Zero-range trimers of two identical ¹⁶⁸Er bosons and one ¹⁶¹Dy atom

Two identical ¹⁶⁸Er bosons and one ¹⁶¹Dy atom are at rest in the continuum, with orbital angular momentum L = 0. Units are such that ħ²/2m = 23/24 and 1. The ¹⁶⁸Er–¹⁶¹Dy and ¹⁶⁸Er–¹⁶⁸Er pairs have zero-range s-wave forces, which act only while the third particle's wave number q is below Λ = 1. The scattering length is a₁ = −30, −100, −1000, ∞, 1000, 300 or 20 for the first, with a₂ = −10. Enclose the trimers' energies E = −B.

Bounds and ranges are rounded outwards (lower ends down, upper ends up), with λ and each entry of Schur's maximum rounded up. Percentage excesses come from the printed bounds.

Counting levels. Below the dimer threshold, the number of levels under −B equals the number of eigenvalues above 1 of the Skorniakov–Ter-Martirosian kernel K(q, q′) on 0 < q < Λ (Birman–Schwinger). With k = ħ²/2m, a pair ij and its spectator l have kinetic energy κp² + νq², where κ = kᵢ + kⱼ and ν = kₗ + kᵢkⱼ/κ, and d(q) is the pair's inverse scattering amplitude. Passing a particle k from a pair κ to a pair κ′ contributes w/(π sin φ) times the Legendre function Q₀(z) = artanh(1/z), where sin φ = k/√(κκ′) and w counts the exchanges:
¹⁶⁸Er–¹⁶¹Dy has κ = 47/24 and ν ≈ 1.448, so d₁(q) = √(0.7392q² + (24/47)B) − 1/a₁;
¹⁶⁸Er–¹⁶⁸Er has κ = 23/12 and ν = 71/48, so d₂(q) = √((71/92)q² + (12/23)B) − 1/a₂;
w = 1 and sin φ ≈ 0.5106 give K₁₁ ≈ 0.6234 Q₀[((47/24)q² + (47/24)q′² + B)/(2qq′)]/√(d₁(q) d₁(q′));
w = √2 and sin φ ≈ 0.4947 give K₁₂ ≈ 0.9100 Q₀[((23/12)q² + (47/24)q′² + B)/((23/12)qq′)]/√(d₁(q) d₂(q′)).
K is symmetric, and its other blocks vanish. These decimals are rounded, and everything is calculated from the unrounded κ, ν and sin φ.

Scale invariance. At B = 1/a = 0 and without the cut-off, each block multiplies q^(is − 1/2) by 2w sinh(φs)/[s sin 2φ cosh(πs/2)], with q measured in units of √κ. At s = 0 these form the matrix [1.2207, 1.7022; 1.7022, 0], whose top eigenvalue is at most λ = 2.419. It falls to 1 at s₀ ∈ [1.00632, 1.00633], so when every a is infinite there is an Efimov tower, with energy ratios tending to exp(2π/s₀) ≈ 515. Since Q₀ is positive and falls as B grows, Schur's test rules out levels below −B if d(q) ≥ λq√(ν/κ) for all q < Λ. Take a₁ = ∞. The worst q is Λ, so B ≤ max of κ(λΛ√(ν/κ) + 1/a)² − νΛ², that is of 7.03 and 6.39.

Sharper tests. A trace of K² or K⁴ below 1 also excludes levels. For two-sided bounds, K is interpolated at n Gauss points on each of about 5 panels (more at shallower depths). Analyticity bounds the error in the Hilbert–Schmidt norm by a δ ∝ 3⁻ⁿ, and no eigenvalue moves by more. For the lowest level:
test | B ≥ | B ≤ | its excess over the best lower bound | time
Schur's test | – | 7.03 | 16287% | <0.01 s
tr K² < 1 | – | 0.0741 | 73% | 0.06 s
tr K⁴ < 1 | – | 0.0456 | 6.3% | 0.06 s
n = 7, δ ≈ 0.12 | 0.017 | 0.092 | 114% | 0.09 s
n = 10, δ ≈ 0.0043 | 0.0416 | 0.0443 | 3.3% | 0.09 s
n = 14, δ ≈ 5.4×10⁻⁵ | 0.042884 | 0.042917 | 0.039% | 0.1 s
n = 19, δ ≈ 2.2×10⁻⁷ | 0.04290031 | 0.04290057 | 0.00061% | 0.1 s
At that level K's largest eigenvalues in size are about 1.000, −0.454, 0.220, −0.098 and 0.048; all but the 1 are slack in the traces. The leading eigenvector is 69% ¹⁶⁸Er–¹⁶¹Dy and 31% ¹⁶⁸Er–¹⁶⁸Er. As the depth below threshold shrinks, the three highest eigenvalues rise (uncertified; the trace runs over all, unrounded):
depth | first | second | third | tr K²
4 | 0.0839 | 0.00076 | 8.4×10⁻⁶ | 0.008688
0.4 | 0.5004 | 0.0426 | 0.00391 | 0.3085
0.04 | 1.013 | 0.2273 | 0.0500 | 1.302
0.004 | 1.323 | 0.4713 | 0.1576 | 2.364
0.0004 | 1.470 | 0.6753 | 0.2897 | 3.145
4×10⁻⁶ | 1.556 | 0.9206 | 0.5344 | 4.128
4×10⁻⁸ | 1.568 | 1.039 | 0.7234 | 4.881

The spectrum, with n = 19 (14 for the last column) and up to five levels. Depths are measured from the threshold.
a₁ | threshold B | depths of the levels | any other is shallower than
−30 | 0 | [0.02864, 0.02865] | 1×10⁻⁹
−100 | 0 | [0.03837, 0.03839] | 1×10⁻⁹
−1000 | 0 | [0.04243, 0.04244] | 1×10⁻⁹
∞ | 0 | [0.04290, 0.04291]; [2.616×10⁻⁷, 2.617×10⁻⁷] | 1×10⁻⁹
1000 | 1.958×10⁻⁶ | [0.04336, 0.04337]; [4.654×10⁻⁶, 4.655×10⁻⁶] | 1×10⁻⁹
300 | 2.176×10⁻⁵ | [0.04443, 0.04444]; [1.823×10⁻⁵, 1.824×10⁻⁵] | 2×10⁻⁹
20 | 0.004896 | [0.06381, 0.06382] | 5×10⁻⁷
At a₁ = −30, −100 and −1000 the trimer is Borromean, as no pair binds.